Bounds on ground-state correlations in the t–J model on the dimerized chain at n = 1/3

Spin-½ electrons move on an infinite one-dimensional lattice with sites A and B in each cell, and the operators c are projected so that no site is doubly occupied. Each cell's bonds, with the far end's cell offset in brackets, are of two types:
  α (strong): A–B, with t = 1, J = 2
  β (weak): B–A(1), with t = 0.3, J = 0.18
Each site has two bonds.

  H = Σ_bonds [−t T_ij + J(S_i·S_j − (1/4) n_i n_j)],

with T_ij = Σ_σ (c†_iσ c_jσ + h.c.), n_i = n_i↑ + n_i↓ and S_i the spin at i. There are n = 1/3 electrons per site, or 2/3 per cell, and e is the ground-state energy per site. What can be proved about ⟨S(A0)·S(B0)⟩ and ⟨n(A0) n(B0)⟩ and about other local means, in any ground state averaged over the translations and point symmetries of H? Sites are named by position, so B1 is site B of cell 1.

Bounds and proved ranges are rounded outwards (lower ends down, upper ends up), and a tiny safety margin can shift even round values. Percentages and ratios come from the printed numbers.

Averaging also over spin rotations changes none of the means bounded here. The state's expectation values (moments) have the given density, and obey four more kinds of constraint. Minimizing and maximizing a mean over all symmetric moments that do so is a semidefinite program, whose dual certifies the range.

Positivity: ⟨O†O⟩ ≥ 0 for every O on one bond, and for all linear combinations of the following. Operators are taken from windows: those of radius 0 to 7, counted in bonds, around the sites B0 A1 hold 2, 4, 6, 8, 10, 12, 14 and 16 sites. The largest supplies c_i. That of radius 4 supplies S_i; n_i; c†_i c_j; c_i c_j; ñ_i c_j; S_i c_j; S_i S_j; S_i c_l. Here a pair i, j is a bond; l is two bonds from i; ñ_i = n_i − 2/3. Adjoints and all spin components are included. Positivity is also imposed for all O on the sites A0 B0 A1 B1. These involve 667 moments and give e ≥ −0.41188.

Energy: a ground state lies below every trial state. Uncorrelated sites, filled at random, have energy −109/3600. A Fermi sea with one fixed spin direction on each site (a net spin of 0.17 per site) gives e ≤ −0.38324. Matrix-product states of bond dimension 16, 40 and 100 give e ≤ −0.40842, −0.40896 and −0.40906. So the moments' energy is held below −0.40906.

Stationarity: ⟨[H, O]⟩ = 0 for every number-conserving O. A search among O of low degree gave twelve independent equations with no new moments, raising the bound to −0.41173.

Stability: the state is a ground state of H − μN for some chemical potential μ, so ⟨O†[H − μN, O]⟩ ≥ 0. This is imposed for linear combinations of one-site operators from the window of radius 4. Since μ is unknown, they have to conserve N. For Hermitian O it is the sum rule ⟨[O, [H, O]]⟩ ≥ 0:
  O = n(A1) gives ⟨T(A1,B1)⟩ + 0.3⟨T(B0,A1)⟩ ≥ 0;
  O = Sᶻ(A1) gives 0.25⟨T(A1,B1)⟩ − (4/3)⟨S(A1)·S(B1)⟩ + 0.075⟨T(B0,A1)⟩ − 0.12⟨S(B0)·S(A1)⟩ ≥ 0.

The table has the proved ranges as constraints are added, and then as some are weakened again.
constraints | ⟨S(A0)·S(B0)⟩ | ⟨n(A0) n(B0)⟩ | seconds
single bonds and energy | −0.251 to 0.007 | 0.000 to 0.334 | <0.1
positivity and energy | −0.105 to −0.026 | 0.036 to 0.140 | 3
+ stationarity | −0.097 to −0.032 | 0.044 to 0.130 | 3
+ stability | −0.097 to −0.032 | 0.044 to 0.130 | 4
all four, with the mean-field ceiling −0.38324 | −0.186 to 0.004 | 0.000 to 0.249 | 3
no energy ceiling | −0.251 to 0.051 | 0.000 to 0.334 | 2
no energy ceiling and no stability | −0.251 to 0.084 | 0.000 to 0.334 | 2
For ⟨S(A0)·S(B0)⟩, stationarity narrows the range by 18%. With no ceiling it is 4.6 times as wide, and there stability cuts 10% of the range. For ⟨n(A0) n(B0)⟩, stationarity narrows the range by 17%. With no ceiling it is 3.9 times as wide.

With all constraints, the proved ranges are these, beside uncertified values.
mean | bonds apart | proved range | best trial state | mean field
⟨T(B0,A1)⟩ | 1 | 0.483 to 0.547 | 0.504 | 0.386
⟨T(A0,B0)⟩ | 1 | 0.402 to 0.571 | 0.484 | 0.651
⟨T(A0,A1)⟩ | 2 | 0.422 to 0.462 | 0.438 | 0.276
⟨T(B0,A2)⟩ | 3 | 0.184 to 0.337 | 0.256 | −0.097
⟨T(A0,B1)⟩ | 3 | 0.339 to 0.463 | 0.402 | 0.162
⟨T(A0,A2)⟩ | 4 | 0.126 to 0.275 | 0.214 | −0.138
⟨S(A0)·S(B0)⟩ | 1 | −0.097 to −0.032 | −0.065 | 0.001
⟨S(B0)·S(A1)⟩ | 1 | −0.041 to −0.012 | −0.027 | 0.018
⟨S(A0)·S(A1)⟩ | 2 | −0.050 to −0.015 | −0.033 | 0.023
⟨S(A0)·S(B1)⟩ | 3 | −0.059 to −0.002 | −0.028 | 0.026
⟨S(B0)·S(A2)⟩ | 3 | −0.082 to 0.049 | −0.017 | 0.027
⟨n(A0) n(B0)⟩ | 1 | 0.044 to 0.130 | 0.089 | 0.005
⟨n(B0) n(A1)⟩ | 1 | 0.032 to 0.083 | 0.060 | 0.074
⟨n(A0) n(A1)⟩ | 2 | 0.046 to 0.101 | 0.078 | 0.092
⟨n(B0) n(A2)⟩ | 3 | 0.044 to 0.168 | 0.104 | 0.109
⟨n(A0) n(B1)⟩ | 3 | 0.035 to 0.128 | 0.083 | 0.105

The sign of the spin correlation is antiferromagnetic for ⟨S(A0)·S(B0)⟩, ⟨S(B0)·S(A1)⟩, ⟨S(A0)·S(A1)⟩ and ⟨S(A0)·S(B1)⟩, and left open for ⟨S(B0)·S(A2)⟩. The ranges prove, for instance, ⟨T(A0,B1)⟩ > ⟨T(B0,A2)⟩. They exclude the mean-field value of 11 of these means. The energy itself is known to 0.70% of the 0.37878 gained over the uncorrelated sites: −0.41173 ≤ e ≤ −0.40906.